¹⁰B in the p3/2–p1/2 shell model with a Gaussian force, spin 1

¹⁰B is modelled as three protons and three neutrons outside an inert ⁴He core, in the finite basis of the orbits 0p3/2 and 0p1/2 at ε = 0 and 3 MeV. They interact only through the force v exp(−r₁₂²/(0.8 b)²), for oscillator orbitals of length b, with v = −48, −32, −8 and 20 MeV in triplet-even, singlet-even, triplet-odd and singlet-odd states. Bound E, the lowest of the 23 levels with spin I = 1.

Bounds are rounded outwards (lower ones down, upper ones up). Gaps come from the printed numbers.

Diagonal elements of the interaction V, in MeV:
p3/2–p3/2, J = 0…3: −2.52, −1.94, −0.83, −3.03
p3/2–p1/2, J = 1, 2: −3.69, −3.03 (T = 0) and −0.23, −1.43 (T = 1)
p1/2–p1/2, J = 0, 1: −1.38, −2.32
Between J = 0 pairs in p3/2, p1/2, V ≈ [−2.52, −1.62; −1.62, −1.38].

Average over all determinants of protons (p3/2)³, neutrons (p3/2)³. Pair counts times means of the unrounded V, isospin 0 then 1, are 5.625·(−2.7051) + 9.375·(−1.1105) for p3/2–p3/2. With Σε = 0, this centroid, taken without regard to spin, is −25.63.

H is the sum over 15 pairs of V + (ε₁ + ε₂)/5, whose lowest eigenvalues, with their (J, T), are at least −5.117 (1, 0), −3.348 (0, 1), −3.034 (3, 0) and −2.434 (2, 0). So E ≥ 15·(−5.117) ≥ −76.76. By Yang's bound one pair state holds at most 6·8/(2·12) = 2 pairs, so filling the multiplets gives E ≥ 6·(−5.117) + 6·(−3.348) + 3·(−3.034) ≥ −59.90.

Minimizing ⟨H⟩ over two-body density matrices that obey necessary conditions gives a lower bound. Coupled to good angular momentum, the matrix has 15 entries, with ⟨I²⟩ = 2 (which fixes the spin only on average). D, Q and G require ⟨O†O⟩ ≥ 0 for O = aa, a†a† and a†a, and T1 and T2 require ⟨O†O + OO†⟩ ≥ 0 for a†a†a† and a†a†a, in blocks labelled by the rank and isospin of O. Where a row's optimum clearly violates a block not yet imposed, one is named.
conditions | blocks, largest size | E ≥ | gap | violated eigenvalue | time
D | 6, 3 | −67.15 | 938% | G(0, 1): −2.1 | 20 ms
DQ | 12, 3 | −64.68 | 876% | G(0, 1): −2.0 | 20 ms
DG | 14, 4 | −33.80 | 104% | T1(1/2, 1/2): −0.21 | 30 ms
DQG | 20, 4 | −33.80 | 104% | T1(1/2, 1/2): −0.21 | 40 ms
+T1 | 27, 5 | −31.54 | 48% | T2(3/2, 1/2): −0.044 | 40 ms
+T2 | 36, 17 | −31.40 | 44% | – | 80 ms
From above, diagonalization (73 states, 30 ms) gives −29.63. So −31.40 ≤ E ≤ −29.63 MeV, with the lower bound from the +T2 row, whose own certificate isn't printed. Gaps to that upper bound are shares of 4.00 MeV, the trial state's gain below the centroid.

In the trial state, the DQG certificate's squares make up its gap of 4.17 MeV (G 94%, D 6%). Of its 8 G blocks, these matter most. Listed, from unrounded values, are the lowest eigenvalue at the DQ optimum, the MeV lost if the block is dropped, its squares' value in the trial state, and the main transitions in its leading square.
block | eigenvalue | loss | value | transitions
(0, 1) | −2.00 | 11 | <0.001 | 66% p3/2→p3/2, 34% p1/2→p1/2
(1, 1) | −0.95 | 2.4 | 3.04 | 47% p1/2→p3/2, 35% p3/2→p3/2, 14% p3/2→p1/2
(1, 0) | −1.09 | 2.0 | 0.72 | 62% p1/2→p3/2, 27% p1/2→p1/2, 11% p3/2→p1/2
(2, 1) | −1.32 | 0.15 | 0.13 | 63% p1/2→p3/2, 35% p3/2→p3/2

The orbits' occupations (uncertified), and the number of pairs in the fullest J = 0 isotriplet:
optimum | p3/2 | p1/2 | pairs
DQ | 4.00 | 2.00 | <0.001
DQG | 4.96 | 1.04 | 1.63
+T1 | 5.37 | 0.63 | 1.79
+T2 | 5.31 | 0.69 | 1.81
diagonalization | 4.94 | 1.06 | 1.26

With ⟨H⟩ ≤ −29.62 (just above the upper bound) added, the last rung proves that the lowest state has, on average, 4.32 to 5.84 nucleons in p3/2 and 0.16 to 1.68 in p1/2. So p3/2 holds at least 0.16 fewer than the 6 of simple filling.